# Selected configuration interaction with a rigorous bound on everything left out: two C–H σ bonds of the molecule C=C(C)S

The molecule C₃H₆S (SMILES C=C(C)S, with its heavy atoms numbered from the left). Bond lengths in Å: C3–H7, C3–H9 1.09. We keep 4 electrons in 4 localized RHF/cc-pVDZ orbitals, and freeze the other 36. Filled in the mean field: 1 = σ(C3–H7), 2 = σ(C3–H9). Empty: 3 = σ*(C3–H7), 4 = σ*(C3–H9). The exchange integrals (pq|pq) listed below are rounded up, to keep the repulsion positive.

H = Σ h_pq E_pq + ½ Σ (pq|rs) (E_pq E_rs − δ_qr E_ps), where E_pq = a†_p↑ a_q↑ + a†_p↓ a_q↓. It is defined by these rounded integrals, in units of 5 millihartree, with h_pq = h_qp and (pq|rs) = (qp|rs) = (rs|pq). Any others are zero.
h11 = −431, h22 = −431, h33 = −260, h44 = −260, h12 = −29, h13 = −34, h14 = −12, h23 = −12, h24 = −34, h34 = −6
(11|11) = 138, (11|22) = 82, (11|33) = 126, (11|44) = 83, (22|22) = 138, (22|33) = 83, (22|44) = 126, (33|33) = 125, (33|44) = 85, (44|44) = 125
(12|12) = 4, (13|13) = 31, (14|14) = 4, (23|23) = 4, (24|24) = 31, (34|34) = 5
(11|12) = 4, (11|13) = −1, (11|14) = 2, (11|23) = 5, (11|24) = 19, (11|34) = 2, (22|12) = 4, (22|13) = 19, (22|14) = 5, (22|23) = 2, (22|24) = −1, (22|34) = 2, (33|12) = 3, (33|13) = −1, (33|14) = 1, (33|23) = 4, (33|24) = 20, (44|12) = 3, (44|13) = 20, (44|14) = 4, (44|23) = 1, (44|24) = −1
(12|13) = 1, (12|14) = 3, (12|23) = 3, (12|24) = 1, (12|34) = 3, (13|14) = 1, (13|23) = −1, (13|24) = 8, (13|34) = −1, (14|23) = 3, (14|24) = −1, (14|34) = 4, (23|24) = 1, (23|34) = 4, (24|34) = −1

Proved bounds are rounded outwards, and the gaps between them come from the printed numbers. Means, estimates and other approximate numbers below are rounded one at a time, so a list of them can miss its exact total in the last digit, and one that shows as zero may just be small.

Let E be the lowest energy of 4 electrons with total spin 0. Diagonalizing H among a few configurations gives an upper bound, and second-order perturbation theory estimates what the others add. The aim is to turn that estimate into a lower bound, without using any matrix element between two of the others. Write n1 = E_11, T12 = E_12 + E_21 and so on.

## A cheap bound that depends only on the occupations

Let δn = n − (2, 2, 0, 0), and let X_pq be δn_p for p = q and T_pq for p < q. Let W = ½ Σ (pq|rs) X_pq X_rs, summed over p ≤ q and r ≤ s. Then H − W is a one-electron operator, which is h plus the mean field's Hartree potential, less its Hartree energy and the self-interaction ½ Σ (pr|rq) E_pq:
H − W = −1198 − 79.5 δn1 − 79.5 δn2 + 75.5 δn3 + 75.5 δn4 − 16 T12 − 0.5 T13 − T14 − T23 − 0.5 T24 + T34
Completing the square on each T in W leaves a screened repulsion between the δn alone. Rounded, with its diagonal lowered until an exact Cholesky factorization shows that W − W′ is a sum of squares, it is
W′ = 56 δn1² + 56 δn2² + 44 δn3² + 44 δn4² + 77 δn1 δn2 + 97 δn1 δn3 + 74 δn1 δn4 + 74 δn2 δn3 + 97 δn2 δn4 + 70 δn3 δn4
Squaring a_p ± a_q and its adjoint shows that ±T_pq is at most n_p + n_q, at most 4 − n_p − n_q, and so at most 2. Bound each T in H − W by the first of these if the mean field puts fewer than two electrons in p and q, by the second if it puts more, and otherwise by 2. Then H ≥ M, where
M = −1204 − 63.5 δn1 − 63.5 δn2 + 74.5 δn3 + 74.5 δn4 + W′

From here on, write the occupations in a row, and measure energies from that of the mean-field determinant 2200, which is −1128. M is −76 there, so it is a poor bound by itself. But it is positive for most occupations, and only one of the 19 ways to occupy the orbitals with this spin has M ≤ 0:
2200: −76

## Completing the square on the coupling

Let P project on some chosen occupations, with all their spin couplings, and Q on the rest. Take an energy L below the M of all the rest, and let D = Q (M − L) Q and C = Q H P. Then
H − L = (D + C)† D⁻¹ (D + C) + Q (H − M) Q + [P (H − L) P − C† D⁻¹ C].
The first two terms are nonnegative, so E ≥ L whenever the small matrix in brackets is. That matrix is second-order perturbation theory, with M in its denominators in place of the true energies. In each round below, the matrix in brackets was checked to be positive in exact arithmetic, and the upper bound, which is the lowest eigenvalue of PHP rounded up, was checked too. We stop if the two bounds differ by less than 1 millihartree plus 12% of the upper bound's size. Start with P as the occupations just listed.

## Round 1

P has one state. The upper bound is 0.00, and the highest L that works is −9.76. The lowest eigenvector x of the matrix in brackets has its main weights of about 1.00 on 2200.
For the main occupations outside P, the table shows the length v of the part of Hx that has them, the mean energy H̄ of that part, and how much it lowers the energy of x in perturbation theory and in the bound. The table has up to ten of them, those for which its last column is largest.

| occupations | v | H̄ | M | v²/(H̄ − L) | v²/(M − L) |
| --- | --- | --- | --- | --- | --- |
| 2110 | 1.41 | 181.0 | 88 | 0.01 | 0.02 |
| 2020 | 4.00 | 451.0 | 304 | 0.03 | 0.05 |
| 2011 | 1.41 | 357.0 | 240 | 0.01 | 0.01 |
| 2002 | 31.00 | 333.0 | 212 | 2.80 | 4.33 |
| 1201 | 1.41 | 181.0 | 88 | 0.01 | 0.02 |
| 1120 | 1.41 | 340.0 | 223 | 0.01 | 0.01 |
| 1111 | 14.00 | 370.4 | 205 | 0.52 | 0.91 |
| 1102 | 1.41 | 340.0 | 223 | 0.01 | 0.01 |
| 0220 | 31.00 | 333.0 | 212 | 2.80 | 4.33 |
| 0202 | 4.00 | 451.0 | 304 | 0.03 | 0.05 |

Summed over everything outside P, with unrounded values, the energy of x is lowered by about 6.24 in perturbation theory and by 9.76 in the bound.
In the table, the difference is largest for 2002, 1111 and 0220, so move those into P.

## Round 2

P has five states. The upper bound is −6.08, and the highest L that works is −6.38. The lowest eigenvector x of the matrix in brackets has its main weights of about 0.98 on 2200.

Summed over everything outside P, with unrounded values, the energy of x is lowered by about 0.20 in perturbation theory and by 0.29 in the bound.
The two bounds are now close, so stop here.

## Result

So −1134.38 ≤ E ≤ −1134.08 is proved for this Hamiltonian. The window is 0.30 wide (about 1.5 millihartree), against the 6.08 by which the upper bound lies below the mean-field determinant. Diagonalizing in floating point gives E ≈ −1134.30, which isn't part of the proof.